Barta and Temple with polynomials for a Coulomb-plus-quadratic potential in a ball

(a) A particle in the unit ball, with ψ = 0 on the boundary, has H = −∇² + V with V = 3/r + 2r² (ħ²/2m = 1). E₀ is its lowest energy with angular momentum ℓ = 1. Enclose E₀.
(b) As in (a), with V = 4/r + 2r².

Bounds are rounded outwards (lower ones down, upper ones up), the second level without V is rounded down, and energy variances are rounded up. Gaps and percentages come from the rounded numbers as printed.

(a) Writing ψ = rYf(r), with Y a spherical harmonic, makes f a radial function in 5 dimensions, with ∇²f = f″ + 4f′/r and weight r⁴.

If f > 0 inside, Barta's inequality gives E₀ ≥ inf U, where U = Hf/f.

For f = (1 − r)(1 − r/2) = 1 − 3r/2 + r²/2, Hf = 9/r − 19/2 + 3r/2 + 2r² − 3r³ + r⁴, and
  r(2 − r)(1 − r)(U − 70/3) = 18 − 197r/3 + 73r² − 58r³/3 − 6r⁴ + 2r⁵ = (r − 2/3)²[2r(r − 5/6)² + (1583/48 − 469r/18)] + (3721/432)(r − 38/61)² ≥ 0
so E₀ ≥ 70/3 > 23.333.

For f = (1 − r)(1 + 2r/3 − r²) = 1 − r/3 − 5r²/3 + r³, Hf = 13/(3r) + 47/3 − 23r + 5r² − 2r³/3 − 10r⁴/3 + 2r⁵, and
  r(3 + 2r − 3r²)(U − 629/25) = 13 − 387r/25 − 1483r²/25 + 2037r³/25 + 4r⁴ − 6r⁵ = (r − 3/5)²[r(1 − r)(46/5 + 6r) + 353r/5 + 853/65] + (39762/1625)(r − 82/141)² ≥ 0
so E₀ ≥ 629/25 = 25.16.

Without V the second level of this sector is j² > 59, with j the second zero of the Bessel function of order 3/2. As
  r(V − 39/8) = 3 − 39r/8 + 2r³ = 2r(r − 3/4)² + 3(1 − r)² ≥ 0
H's second level is E₁ ≥ 59 + 39/8 > 63 = ρ. If E₁ ≥ ρ, then (H − E₀)(H − ρ) ≥ 0, so a state of mean energy η < ρ and variance σ² gives Temple's bounds η − σ²/(ρ − η) ≤ E₀ ≤ η.

For f = 1 + r − 4r² + 2r³, (H − 26)f = −1/r + 17 − 74r + 112r² − 50r³ − 8r⁴ + 4r⁵. Averaging over the normalized measure, ⟨rⁿ⟩ = 5/(n + 5). Then
  ‖f‖² = ⟨1 + 2r − 7r² − 4r³ + 20r⁴ − 16r⁵ + 4r⁶⟩ = 1 + 5/3 − 5 − 5/2 + 100/9 − 8 + 20/11 = 19/198
  (f, (H − 26)f) = ⟨−1/r + 16 − 53r − 32r² + 392r³ − 654r⁴ + 420r⁵ − 64r⁶ − 32r⁷ + 8r⁸⟩ = −5/4 + 16 − 265/6 − 160/7 + 245 − 1090/3 + 210 − 320/11 − 40/3 + 40/13 = 547/12012
  ‖(H − 26)f‖² = ⟨1/r² − 34/r + 437 − 2740r + 9384r² − 18260r³ + 19664r⁴ − 9880r⁵ + 116r⁶ + 1696r⁷ − 336r⁸ − 64r⁹ + 16r¹⁰⟩ = 5/3 − 85/2 + 437 − 6850/3 + 46920/7 − 22825/2 + 98320/9 − 4940 + 580/11 + 2120/3 − 1680/13 − 160/7 + 16/3 = 353/1287
so η = 26 + (547/12012)/(19/198) = 91549/3458 and σ² = (353/1287)/(19/198) − (1641/3458)² < 2.64. Thus E₀ ≥ 91549/3458 − 2.64/(63 − 91549/3458) > 26.402.

So 26.402 ≤ E₀ ≤ 26.475, a gap of 0.36% of the kinetic energy (20.2). Numerically (uncertified) E₀ ≈ 26.4331. On the same scale the lower bounds 23.333, 25.160 and 26.402 miss it by 15%, 6.3% and 0.15%, and the upper by 0.21%.

(b) For f = (1 − r)(1 − r/2) = 1 − 3r/2 + r²/2, Hf = 10/r − 11 + 2r + 2r² − 3r³ + r⁴, and
  r(2 − r)(1 − r)(U − 223/9) = 20 − 644r/9 + 235r²/3 − 187r³/9 − 6r⁴ + 2r⁵ = (r − 2/3)²[2r(r − 5/6)² + (45 − 55r/2)] + 4r/81 ≥ 0
so E₀ ≥ 223/9 > 24.777.

For f = (1 − r)(1 + 2r − 2r²) = 1 + r − 4r² + 2r³, Hf = 44 − 52r + 10r² + 2r³ − 8r⁴ + 4r⁵, and
  (1 + 2r − 2r²)(U − 27) = 17 − 62r + 56r² + 4r³ − 4r⁴ = (r − 1/2)²[(1 − r)(4 + 4r) + 28] + 25(r − 3/5)² ≥ 0
so E₀ ≥ 27.

As
  r(V − 6) = 4 − 6r + 2r³ = (1 − r)²(4 + 2r) ≥ 0
H's second level is E₁ ≥ 59 + 6 = 65 = ρ.

For f = 1 + r − 4r² + 2r³, (H − 28)f = 16 − 80r + 122r² − 54r³ − 8r⁴ + 4r⁵. Averaging over the normalized measure, ⟨rⁿ⟩ = 5/(n + 5). Then
  ‖f‖² = ⟨1 + 2r − 7r² − 4r³ + 20r⁴ − 16r⁵ + 4r⁶⟩ = 1 + 5/3 − 5 − 5/2 + 100/9 − 8 + 20/11 = 19/198
  (f, (H − 28)f) = ⟨16 − 64r − 22r² + 420r³ − 710r⁴ + 456r⁵ − 72r⁶ − 32r⁷ + 8r⁸⟩ = 16 − 160/3 − 110/7 + 525/2 − 3550/9 + 228 − 360/11 − 40/3 + 40/13 = 437/18018
  ‖(H − 28)f‖² = ⟨256 − 2560r + 10304r² − 21248r³ + 23268r⁴ − 11768r⁵ + 324r⁶ + 1840r⁷ − 368r⁸ − 64r⁹ + 16r¹⁰⟩ = 256 − 6400/3 + 7360 − 13280 + 38780/3 − 5884 + 1620/11 + 2300/3 − 1840/13 − 160/7 + 16/3 = 632/3003
so η = 28 + (437/18018)/(19/198) = 2571/91 and σ² = (632/3003)/(19/198) − (23/91)² < 2.13. Thus E₀ ≥ 2571/91 − 2.13/(65 − 2571/91) > 28.194.

So 28.194 ≤ E₀ ≤ 28.253, a gap of 0.29% of the kinetic energy (20.3). Numerically (uncertified) E₀ ≈ 28.2292. On the same scale the lower bounds 24.777, 27.000 and 28.194 miss it by 17%, 6.1% and 0.17%, and the upper by 0.12%.